Quantum bond vibrations in an acyclic C₇H₉ skeleton

In a Su–Schrieffer–Heeger model without Coulomb terms, 7 π electrons in all, each of spin ½, move on 7 carbon atoms, bonded along 1–2–3–4–5–6, 5–7. The one-electron matrix h has −t on each of the 6 bonds, and each t is the coordinate of its own untruncated oscillator, with the potential (t − 1)²/κ and the quantum ω. In units of an unstrained bond's hopping, κ = 1 and ω = 0.1. Enclose the ground energy E, counted from the free oscillators' zero-point energy.

Bounds are rounded outwards (lower ones down, upper ones up), and both terms of a bond's energy are rounded so as to lower it. The tables' gaps come from the printed numbers.

At t = 1, det(x + h) = x(x² − 2)(x⁴ − 4x² + 1). The occupied Hückel levels are −1.932, −1.414, −0.518, 0, the last singly, which before rounding give −7.727. A Lewis structure that doubles 1–2, 3–4, 5–7, at t = 2, gives E ≤ −3·3 = −9.

At any geometry the electrons' energy is at least −tr|X|, with X = h − μ, and tr|X| ≤ tr(A + XA⁻¹X)/2 for every matrix A > 0. That is quadratic in the t's, so H lies above a set of softened harmonic oscillators. For μ = 0 and a diagonal A, each atom adds −A/2. A bond gains −ct², with c the mean of 1/A on its two atoms, and its ground energy is −c/(1 − κc) + (ω/2)(√(1 − κc) − 1).
A = 2.3, as in McClelland's bound, gives E ≥ −7·1.15 − 6(0.7693 + 0.0125) = −12.7408. Better, take A = 1.8 on the three atoms with one bond, 2.4 on the three atoms with two bonds and 3 on the one atom with three bonds:
one bond of type 1–2: c = 35/72, 1 − κc = 37/72, energy −0.946 − 0.0142
two bonds of type 1–3: c = 4/9, 1 − κc = 5/9, energy −0.8 − 0.0128
two bonds of type 2–2: c = 5/12, 1 − κc = 7/12, energy −0.7143 − 0.0119
one bond of type 2–3: c = 3/8, 1 − κc = 5/8, energy −0.6 − 0.0105
So E ≥ −(3·1.8 + 3·2.4 + 1·3)/2 − 1·0.9602 − 2·0.8128 − 2·0.7262 − 1·0.6105 = −12.4487.

From above, relaxing the bonds to t = 1 + κp, with p the bond order, moves the levels to −3.07, −2.36, −1.20, 0, at an elastic cost of 2.805. From the unrounded levels, that determinant gives E ≤ −10.465, and mixing in states with one phonon and one electron–hole pair gives E ≤ −10.488 (20 ms). The tables give upper minus lower bound relative to the upper bound's gain over Hückel, here 2.761. The choice A = |X|, with μ at the Fermi level, makes the inequality exact at one geometry, but here μ lies on the half-filled level, so |X| is singular. The first two rows are worked above, and the last bound is a separate certificate with a full matrix A.
A | E ≥ | gap
a number | −12.7408 | 82%
by number of bonds | −12.4487 | 71%
optimized (70 ms) | −10.904 | 15%

The optimized A leaves frequencies of 0.06, 0.57, 0.64, 0.68, 0.77, 0.80 times ω. Against the determinant it loses 0.439, 72% of that in the potential's minimum and 28% in zero-point energy, while the phonon admixture gains 0.023. Uncertified:
bonds | relaxed t | mean t in the lower bound
1–2 | 1.94 | 1.93
2–3 | 1.34 | 1.35
3–4 | 1.90 | 1.89
4–5 | 1.31 | 1.31
5–6, 5–7 | 1.67 | 1.66

one change | range of relaxed t | E ≥, optimized A | E ≤ | gap
ω = 0.03 | as above | −10.816 | −10.472 | 13%
ω = 0.3 | as above | −11.143 | −10.528 | 22%
ω = 0.5 | as above | −11.370 | −10.563 | 28%
ω = 1 | as above | −11.893 | −10.636 | 43%
κ = 0.1 | 1.04 to 1.09 | −8.066 | −7.997 | 26%
κ = 0.2 | 1.08 to 1.18 | −8.379 | −8.269 | 20%
κ = 0.3 | 1.11 to 1.27 | −8.691 | −8.542 | 18%
κ = 1.2 | 1.35 to 2.14 | −11.548 | −11.053 | 15%
κ = 1.5 | 1.40 to 2.43 | −12.524 | −11.907 | 15%